Extended Bose–Hubbard model on the hexagonal close-packed lattice at filling 1

Each site of the infinite hexagonal close-packed lattice holds any number of bosons, n = b†b. A site has 6 in-plane bonds and 6 interlayer bonds.
H = −Σ_in-plane K_ij − 3 Σ_interlayer K_ij + 8 Σ_in-plane n_i n_j + 24 Σ_interlayer n_i n_j + Σ u_i, with K_ij = b_i†b_j + h.c. and u = 100n(n − 1).
Bound e, the lowest energy per site at mean density ⟨n⟩ = 1.

Bounds and percentage ranges are rounded outwards (lower ends down, upper ends up). Gaps and other percentages come from the printed numbers.

Anderson's bound writes H as a sum of overlapping cluster Hamiltonians h, each at least its lowest level. A chemical potential handles the density: replacing u by v = u − 172n shifts e by −172. Each h conserves N = Σ n, so small N can be diagonalized (levels at or near the minimum are rounded down, to certified floors). For the tail of large N, h is bounded by a sum of one-site floors, since ±K_ij ≤ n_i + n_j, and n_i n_j ≥ 0.
An in-plane bond has h = −K₁₂ + 8n₁n₂ + (1/24)(v₁ + v₂). On |1, 1⟩, |2, 0⟩ (symmetrized) it is [−19/3, −2; −2, −6]. For N = 0…4 the lowest levels are 0, −8.167, −8.1736, −0.019, 16.298. For whole n the floor is (25/6)n² − (37/3)n ≥ 8n − 24 on each end, so h ≥ 8N − 48, which is at least −8 from N = 5 on.
An interlayer bond has 3 times the h of an in-plane bond.
So e ≥ 172 + 3 × (−8.1736) + 3 × (−24.5208) ≥ 73.916.

Trial states bound e from above. The best Gutzwiller product of one-site states that was found has n = 1. On-site energy 0, neighbours' interaction 96 and hopping 0 give e ≤ 96.000. Products of clusters of 2 sites, holding 1/6 of the interlayer bonds, give 95.898. Those of 3 sites, holding 1/9 of the in-plane bonds and 2/9 of the interlayer bonds, give 95.854. Those of 4 sites, holding 1/12 of the in-plane bonds and 1/3 of the interlayer bonds, give 95.785. A pair gas starts from n = 1 everywhere, with energy 96. Exciting a bond to (|2, 0⟩ + |0, 2⟩)/√2 costs Δ = 192 and 176, with matrix element τ = 2 and 6 on in-plane and interlayer bonds. Let ψ be the square root of a distribution that excites disjoint bonds with weight y² each, y = 0.01 and 0.034. As ψ ≥ 0 and no off-diagonal element of H is positive, other hops can be dropped, and a bond that is excited with probability w adds at most w(Δ − 2τ/y). The monomer–dimer recursion gives w ≥ 0.00009852 and 0.001140. With 3 and 3 bonds per site that adds at most −0.666, so e ≤ 95.334.

In the table, a cluster's bonds first have equal weights within a class, each with its share of its ends. Then each u, n, K_ij and n_i n_j gets its own weight. The chemical potential is optimized for every entry. Sectors up to the listed N are certified one by one, on symmetric states, which hold the lowest level by Perron–Frobenius. A 4-clique is four mutually bonded sites. Gaps from the reweighted bounds to 95.334 are relative to T = 1.33, the size of the retained hopping energy in the pair gas.
clusters | sites | N ≤ | states in the largest sector | e ≥ (equal) | e ≥ (reweighted) | gap | seconds
bonds | 2, 2 | 24 | 13 | 73.916 | 73.916 | 1610% | 0.1
triangles | 3, 3, 3 | 10 | 36 | 87.864 | 89.269 | 456% | 0.4
4-cliques | 4 | 16 | 204 | 91.646 | 92.073 | 245% | 0.6

Once averaged over the lattice's symmetries, a state has the same ⟨n⟩, ⟨u⟩ and ⟨K⟩ throughout each class, and reweighting exploits that. The optimum of the equally weighted 4-cliques has these uncertified averages:
part | averages | its best share of the class's u or K
α: 1 site of degree 3 | ⟨n⟩ = 1.00, ⟨u⟩ = 11.03 | 0.55
β: 3 sites of degree 3 | ⟨n⟩ = 1.00, ⟨u⟩ = 6.08 | 0.45
3 interlayer bonds α–β | ⟨K⟩ = 0.85 | 1.00
3 in-plane bonds β–β | ⟨K⟩ = 0.57 | 1.00
After reweighting, ⟨u⟩ = 7.21 to 7.22 on sites, ⟨K⟩ = 0.74 on interlayer bonds and ⟨K⟩ = 0.74 on in-plane bonds. Leaving the weights of n or of u unoptimized gives 91.932 or 91.646. With all weights free, also making equivalent sites agree on every P(n) up to n = 4 adds nothing visible. At the reweighted optimum (92.073) the 4-site cluster has N = 4. Thus 92.073 ≤ e ≤ 95.334, and the Gutzwiller bound is too high by 50% to 296% of T.

With the hopping scaled by s, using reweighted 4-cliques:
s | e ≥ | Gutzwiller e ≤ | its largest |⟨b⟩|
1/4 | 95.807 | 96.000 | 0
1/2 | 95.157 | 96.000 | 0
3/4 | 93.940 | 96.000 | 0
5/4 | 89.528 | 96.000 | 0
3/2 | 86.356 | 95.935 | 0.27
2 | 78.527 | 92.725 | 0.64
As e is concave in s, the true hopping energy at s = 1 is at least (78.527 − 95.334)/1 = −16.807 and at most (95.334 − 95.807)/0.75 < −0.630.